Three electrons in a tilted lattice of three wells, in one dimension

Three electrons (ħ = m = 1) move in the continuum between hard walls at x = ±6, in the potential v(x) = −0.25 cos(πx/2) + 0.5x. They have the softened Coulomb repulsion w(r) = 1/√(r² + 1). E is the lowest doublet, and E′ the lowest quartet.

Bounds, including those on w, one-electron levels and Onsager's cost, are rounded outwards (lower ones down, upper ones up). Gaps and the percentage recovered come from the printed numbers.

The lowest one-electron levels are:
orbital | free wavenumber | energy to first order in v | certified at least
1 | (1/12)π | 0.034 + 0 | −1.936
2 | (1/6)π | 0.137 + 0 | −0.920
3 | (1/4)π | 0.308 − 0.125 | −0.224
4 | (1/3)π | 0.548 + 0 | 0.330
5 | (5/12)π | 0.857 + 0 | 0.986
Dropping w gives E ≥ −2 × 1.936 − 0.920 = −4.792, and w ≥ w(12) ≥ 0.083 for each of three pairs raises that to −4.543.

Onsager: w is positive definite, so the three electrons with countercharges 0.8, 1.1 and 0.8 at −5, −4.25 and −2.25 have energy ≥ 0, self-terms included. In place of their repulsion, v gains 0.8w(|x + 5|) + 1.1w(|x + 4.25|) + 0.8w(|x + 2.25|), at a cost of ½(3 + 0.8² + 1.1² + 0.8²)w(0) + 0.88w(0.75) + 0.88w(2) + 0.64w(2.75) ≤ 4.062. The new levels give E ≥ 2 × 0.013 + 0.678 − 4.062 = −3.358, recovering 77% of w's effect (about 1.87).

A preliminary trial state gives E ≤ −2.92. Bazley's inequality w ≥ P[P(w + c)⁻¹P]⁻¹P − c holds for any projection P and shift c > 0. If P keeps the orbital products with energy under the cutoff −2.92 + 3c, all others stay at or above −2.92, and a finite matrix gives the bound. Projected singly, the pairs in the orbitals (1,1,2), even or odd under exchange, would trade means for harmonic means:
pair | number | ⟨w⟩ | 1/⟨1/(w + 0.3)⟩ − 0.3
(1,1) even | 1 | 0.802 | 0.771
(1,2) odd | 1.5 | 0.642 − 0.096 ≈ 0.546 | 0.515
(1,2) even | 0.5 | 0.642 + 0.096 ≈ 0.738 | 0.682
First order is about −4.792 + 0.802 + 1.5 × 0.546 + 0.5 × 0.738 ≈ −2.802. The cutoff −2.02 keeps twelve doublets and gives −2.936. The best trial state's main configurations in the first eight orbitals have these uncertified weights.
orbitals | energy | in that matrix's lowest state | in the best trial state
(1,1,2) | −2 × 1.936 − 0.920 = −4.792 | 0.7980 | 0.7894
(1,1,3) | −2 × 1.936 − 0.224 = −4.096 | 0.1916 | 0.1983
(1,2,3) | −1.936 − 0.920 − 0.224 = −3.080 | 0.0040 | 0.0043
(1,1,4) | −2 × 1.936 + 0.330 = −3.542 | 0.0031 | 0.0030
(1,2,4) | −1.936 − 0.920 + 0.330 = −2.526 | 0.0019 | 0.0022
(2,2,3) | −2 × 0.920 − 0.224 = −2.064 | 0.0008 | 0.0009
(1,2,5) | −1.936 − 0.920 + 0.986 = −1.870 | left out | 0.0004
all others | – | 0.0006 | 0.0015

Rayleigh–Ritz gives upper bounds, and gaps are relative to w's effect, 1.87.
c | cutoff | states | lower | upper | gap | time
0.3 | −2.02 | 12 | −2.936 | −2.918 | 0.96% | 30 ms
0.7 | −0.82 | 29 | −2.9271 | −2.9212 | 0.32% | 30 ms
1.5 | 1.58 | 97 | −2.92348 | −2.92250 | 0.052% | 40 ms
3 | 6.08 | 389 | −2.92286 | −2.92275 | 0.0059% | 0.11 s
5 | 12.08 | 1051 | −2.922793 | −2.922778 | 0.00080% | 0.60 s
At the fixed cutoff 6.08, c = 0.15 gives −2.923210, c = 1.5 gives −2.922922, c = 3 gives −2.922854 and c = 3.3 gives only the omitted states' 6.08 − 3 × 3.3 = −3.82. Altogether −2.922793 ≤ E ≤ −2.922778.

The same method encloses the other state.
state | bound without w | main orbitals and weight | lower | upper | minus E
lowest quartet | −3.080 | (1,2,3), 89% | −1.7931554 | −1.7931513 | [1.1296226, 1.1296417]

Other repulsions give:
w | E | E′ − E
0.1/√(r² + 1) | [−4.59218, −4.59216] | [1.64950, 1.64954]
0.25/√(r² + 1) | [−4.29890, −4.29887] | [1.55604, 1.55609]
0.5/√(r² + 1) | [−3.82146, −3.82140] | [1.40383, 1.40391]
1.5/√(r² + 1) | [−2.12218, −2.12206] | [0.92423, 0.92438]